Saturation field of competing exchange on the ruby lattice with centred hexagons, J = (1, 1, −1)

Spins 1/2 sit on the infinite ruby lattice with centred hexagons. Its 2D cell has seven sites (A, B1 to B6), and B5(0,1) is B5 shifted by (0,1) cells. Each cell's 18 bonds form three symmetry classes:
class 1, J₁ = 1: B1–B2, B1–B3, B2–B3, B4–B5, B4–B6, B5–B6 (making triangles)
class 2, J₂ = 1: B1–B4, B1–B5(0,1), B2–B4(1,0), B2–B6(0,1), B3–B5(1,0), B3–B6 (making hexagons)
class 3, J₃ = −1: A–B1, A–B2(−1,0), A–B3(−1,1), A–B4, A–B5(0,1), A–B6(−1,1) (spokes, making six-arm stars)
H = Σ J Sᵢ·Sⱼ − h Σ Sᶻᵢ counts each bond once, with ħ = 1. Bound h*, the least h at which the fully polarized state is a ground state.

Bounds are rounded outwards (lower ones down, upper ones up), and a tiny safety margin can shift even round values. Gaps come from the printed bounds.

Let p₁, p₂, p₃ average the singlet projector Π = 1/4 − S·S by class, and n average ν = 1/2 − Sᶻ. A cell's energy exceeds the polarized state's by −6p₁ − 6p₂ + 6p₃ + 7hn. Since 0 ≤ Πᵢⱼ ≤ νᵢ + νⱼ, and the antiferromagnetic couplings sum to 0 at A and 4 at B1, h* ≤ 4.

Give a magnon, or one flipped spin, the amplitudes u = 0, −2, −2, 3, 3, −2, −2 on A, B1, B2, B3, B4, B5, B6, changing sign with each step along the second axis. A bond's Π is then (Δu)²/2, and by class Σ(Δu)² is 4 × 5² = 100, 2 × 4² + 4 × 5² = 132 and 4 × 2² + 2 × 3² = 34. So h* ≥ (100 + 132 − 34)/(2 × 34) = 99/34 > 2.911.

This optimized state lies below the polarized one for h under its entry, by interval arithmetic.
state | h* ≥
one magnon, with Bloch phases (120°, −120°) per cell | 2.999
A search for compact bound states of two, three or four magnons found none that beats one magnon.

Spread the coefficients of −6p₁ − 6p₂ + 6p₃ + 7hn over a cluster to make an operator W, perhaps with added terms whose weights cancel over equivalent places. If W ≥ 0, then summing its symmetry copies shows that no state lies below the polarized one, so h* ≤ h. Here is one of 12 clusters tried with tuned weights, the best trade-off of bound and simplicity in its size range:
I, a class-1 bond with five of its seven neighbours: B1, B2, B3, A, A(1,0), B4, B4(1,0)
The table has the best h at which a search by Newton's method certified each, to 0.001, with the number of free weights in brackets.
cluster | sites | equal weights | tuned weights | added pair terms | added three-site terms | gap relative to 2.999 | seconds
I | 7 | 3.687 | 3.001 (4) | 3.001 (10) | 3.001 (17) | 0.067% | 0.9

At h = 3.01, number the sites of I from 1 to 7 and share out these weights evenly:
Π, class 1, total −6: −2 over 1–2; −4 over 1–3, 2–3
Π, class 2, total −6: −6 over 1–6, 2–7
Π, class 3, total 6: 3 over 1–4, 2–5; 3 over 4–6, 5–7
ν, A sites, total 3.01: 3.01 over 4, 5
ν, B sites, total 18.06: 10.56 over 1, 2; 3 over 3; 4.5 over 6, 7
With 1 to 6 flipped spins, W's lowest levels are 0.0075, 0.54, 2.1, 3.7, 5.4, 12, and no other sector of flipped spins goes below the least of them. Interval Cholesky factorization proves W ≥ 0.0074 outside the polarized state, where it vanishes, so h* ≤ 3.01. The table's 3.001 comes from a separate certificate at that h, with the weights tuned to seven decimals.

The best upper bound is the table's entry for I with tuned weights, whose certificate isn't printed. So 2.999 ≤ h* ≤ 3.001. The two sides are only 0.002 apart.